Building the Kantorovich potential of four electrons on 9 sites of a triangular lattice

A finite lattice model has four electrons, at most one per site. Along two unit vectors at 60°, the sites are A (1,0), B (2,0), C (0,1), D (1,1), E (2,1), F (0,2), G (1,2), H (2,2), J (0,3):

   A B
  C D E
   F G H
    J

The Coulomb pair energy 60/r is rounded to w = 60, 35, 30, 23 at squared distances r² = 1, 3, 4, 7. The mean occupations are ρ = A 0.9, B 0.3, C 0.2, D 0.3, E 0.5, F 0.2, G 0.4, H 0.9, J 0.3. A plan is a mixture of configurations (lists of occupied sites) with these means, and V is the least mean repulsion of any plan. No quantum state with these occupations has less.

The pair energies are
   B  C  D  E  F  G  H  J
A 60 60 60 35 35 30 23 23
B    35 60 60 30 35 30 23
C       60 30 60 35 23 30
D          60 60 60 35 35
E             35 60 60 30
F                60 30 60
G                   60 60
H                      35

Given any potential u on the sites, call a configuration's repulsion minus its sum of u its net energy. If c is the lowest of the 126 net energies, averaging gives V ≥ c + Σ u_i ρ_i. Start from u = 0. The lowest configuration is BCHJ, so V ≥ c = 35 + 30 + 23 + 23 + 30 + 35 = 176.

If every lowest configuration has at most k electrons in a set S, but ρ(S) > k, raising u on S by δ gains δ(ρ(S) − k), until a fuller configuration ties. Each step scans many sets for an S with a large gain. It lists the configurations that are lowest, then one that ties with them soonest and its present net energy.
1. S = DEG has ρ = 1.2 but gets none from BCHJ. AEHJ has 1 there, at 206, so δ = 30. Now u = (0, 0, 0, 30, 30, 0, 30, 0, 0), c = 176, V ≥ 212.
2. S = ABDEGH has ρ = 3.3 but gets at most 3 from AEHJ, BCHJ. ABGH has 4 there, at 238 − 30 = 208, so δ = 32. Now u = (32, 32, 0, 62, 62, 0, 62, 32, 0), c = 80, V ≥ 221.6.
3. S = CF has ρ = 0.4 but gets none from ABGH, ADGH, AEGH, AEHJ. AEFH has 1 there, at 218 − 32 − 62 − 32 = 92, so δ = 12. Now u = (32, 32, 12, 62, 62, 12, 62, 32, 0), c = 80, V ≥ 226.4.
4. S = ABCDFJ has ρ = 2.2 but gets at most 2 from ABGH, ADGH, AEFH, AEGH, AEHJ, BCGH. ADHJ has 3 there, at 211 − 32 − 62 − 32 = 85, so δ = 5. Now u = (37, 37, 17, 67, 62, 17, 62, 32, 5), c = 70, V ≥ 227.4.
5. S = ABCDEH has ρ = 3.1 but gets 3 from ABGH, ADGH, ADHJ, AEFH, AEHJ, BCGH. ADEH has 4 there, at 273 − 37 − 67 − 62 − 32 = 75, so δ = 5. Now u = (42, 42, 22, 72, 67, 17, 62, 37, 5), c = 55, V ≥ 227.9.
6. S = AC has ρ = 1.1 but gets 1 from ABGH, ADEH, ADGH, ADHJ, AEFH, AEHJ, BCGH. ACEG has 2 there, at 250 − 42 − 22 − 67 − 62 = 57, so δ = 2. Now u = (44, 42, 24, 72, 67, 17, 62, 37, 5), c = 53, V ≥ 228.1.

The lowest configurations can now be mixed into ρ, and such a plan attains the bound:
probability | configuration | repulsion | sum of u
0.2 | ABGH | 60 + 30 + 23 + 35 + 30 + 60 = 238 | 185
0.2 | ADHJ | 60 + 23 + 23 + 35 + 35 + 35 = 211 | 158
0.2 | AEFH | 35 + 35 + 23 + 35 + 60 + 30 = 218 | 165
0.1 | ACEG | 60 + 35 + 30 + 30 + 35 + 60 = 250 | 197
0.1 | ADEH | 60 + 35 + 23 + 60 + 35 + 60 = 273 | 220
0.1 | AEHJ | 35 + 23 + 23 + 60 + 30 + 35 = 206 | 153
0.1 | BCGH | 35 + 35 + 30 + 35 + 23 + 60 = 218 | 165
Hence V = 0.2·238 + 0.2·211 + 0.2·218 + 0.1·250 + 0.1·273 + 0.1·206 + 0.1·218 = 228.1, which is 54.65 below the mean field, Σ_{i<j} w_ij ρ_i ρ_j = 282.75. Relative to that 54.65, the gap was 95% initially, 29% after step 1, 3.1% after step 3 and 0.37% after step 5.